The Neumann gap of a polyomino of 20 squares

· · A · · · · ·
· · B C · · · ·
· · D E F G · ·
H I J K L M N O
· P Q R · S · ·
· · · · · T · ·

With ∂ψ/∂n = 0 on the boundary of these 20 unit squares, the continuum −∇² has λ₁ = 0. Bound λ₂. How good are the upper bounds from its area and moments?

Bounds are rounded outwards (lower ones down, upper ones up). Widths and ratios come from the printed bounds.

Let m be the mean of ψ on a square. Over adjacent pairs, Σ(m − m′)² ≤ ∫|∇ψ|², and the variance within the squares is at most ∫|∇ψ|²/π². Adding the variances between and within them gives 1/λ₂ ≤ 1/a + 1/π², where a is the gap of the squares' graph Laplacian.

Dropping BD, DJ, FL, GM, PQ and QR leaves a tree. Join every pair of squares by its path. By Cauchy–Schwarz, 20/a is at most the largest total length of the paths through one link.

link | smaller side | sizes | each side's summed distances to it | total length
EK | ABCDEFG | 7, 13 | 10, 29 | 7×13 + 13×10 + 7×29 = 424
KL | LMNOST | 6, 14 | 11, 29 | 6×14 + 14×11 + 6×29 = 412
LM | MNOST | 5, 15 | 6, 43 | 5×15 + 15×6 + 5×43 = 380
JK | HIJPQ | 5, 15 | 6, 35 | 5×15 + 15×6 + 5×35 = 340
CE | ABC | 3, 17 | 3, 46 | 3×17 + 17×3 + 3×46 = 240
IJ | HIP | 3, 17 | 2, 51 | 3×17 + 17×2 + 3×51 = 238
BC | AB | 2, 18 | 1, 63 | 2×18 + 18×1 + 2×63 = 180
MN | NO | 2, 18 | 1, 61 | 2×18 + 18×1 + 2×61 = 176
MS | ST | 2, 18 | 1, 61 | 2×18 + 18×1 + 2×61 = 176
EF | FG | 2, 18 | 1, 49 | 2×18 + 18×1 + 2×49 = 152
AB | A | 1, 19 | 0, 81 | 19 + 81 = 100
NO | O | 1, 19 | 0, 79 | 19 + 79 = 98
ST | T | 1, 19 | 0, 79 | 19 + 79 = 98
HI | H | 1, 19 | 0, 69 | 19 + 69 = 88
IP | P | 1, 19 | 0, 69 | 19 + 69 = 88
FG | G | 1, 19 | 0, 67 | 19 + 67 = 86
JQ | Q | 1, 19 | 0, 55 | 19 + 55 = 74
DE | D | 1, 19 | 0, 51 | 19 + 51 = 70
KR | R | 1, 19 | 0, 45 | 19 + 45 = 64

So a ≥ 5/106 and λ₂ ≥ 0.0469. The full Laplacian has the diagonal (1, 3, 2, 3, 4, 3, 2, 1, 3, 4, 4, 3, 4, 2, 1, 2, 3, 2, 2, 1). With 0.142 taken off it, the pivots are 0.858, 1.69, 1.27, 1.99, 1.99, 2.36, 1.43, 0.858, 1.69, 2.42, 2.32, 1.44, 1.71, 1.27, 0.072, 0.616, −6.17, 4.63, 1.17, 0.0019. Only Q's is negative, so a > 0.142 and λ₂ ≥ 0.139. From above, try a bilinear ψ with these corner values:

  ·   ·  −9  −9   ·   ·   ·   ·   ·
  ·   ·  −9  −8  −7   ·   ·   ·   ·
  ·   ·  −9  −7  −3   7  10   ·   ·
−16 −15 −11  −7   0   7  14  22  24
−17 −15 −12  −8  −3  12  17  22  24
  · −14 −13  −9  −8  20  20   ·   ·
  ·   ·   ·   ·   ·  22  22   ·   ·

Summed from A to T, ∫|∇ψ|² = (4 + 16 + 84 + 64 + 204 + 456 + 190 + 16 + 76 + 102 + 244 + 796 + 316 + 276 + 24 + 28 + 102 + 124 + 244 + 24)/6 = 565, ∫ψ² = (2758 + 2458 + 1446 + 2632 + 750 + 498 + 3340 + 8938 + 6358 + 3300 + 850 + 958 + 5782 + 12792 + 19056 + 6574 + 4020 + 1822 + 10828 + 15888)/36 = 9254/3 and ∫ψ = −5/4. Without its mean, ψ gives λ₂ ≤ 0.184. On triangles of diameter h, Crouzeix–Raviart elements with Liu's correction, and conforming linear ones, give these lower and upper bounds:

h | edges | lower | upper | width/upper | time
1 | 135 | 0.150 | 0.185 | 19% | 10 ms
1/2 | 510 | 0.159 | 0.174 | 8.6% | 20 ms
1/4 | 1980 | 0.1636 | 0.1689 | 3.1% | 40 ms
1/8 | 7800 | 0.1651 | 0.1673 | 1.3% | 0.3 s (also bounding λ₃ to λ₆)

From the picture's lower left corner, the centroid is (15/4, 11/4), the variances of x and y are 157/48 and 353/240, and their covariance is −29/80. So 4x − y, less its mean, gives λ₂ ≤ 0.300, which is 1.8 times the table's 0.1673. The disc of equal area (Szegő–Weinberger) gives 1.8412²π/20 ≤ 0.533, or 3.2 times.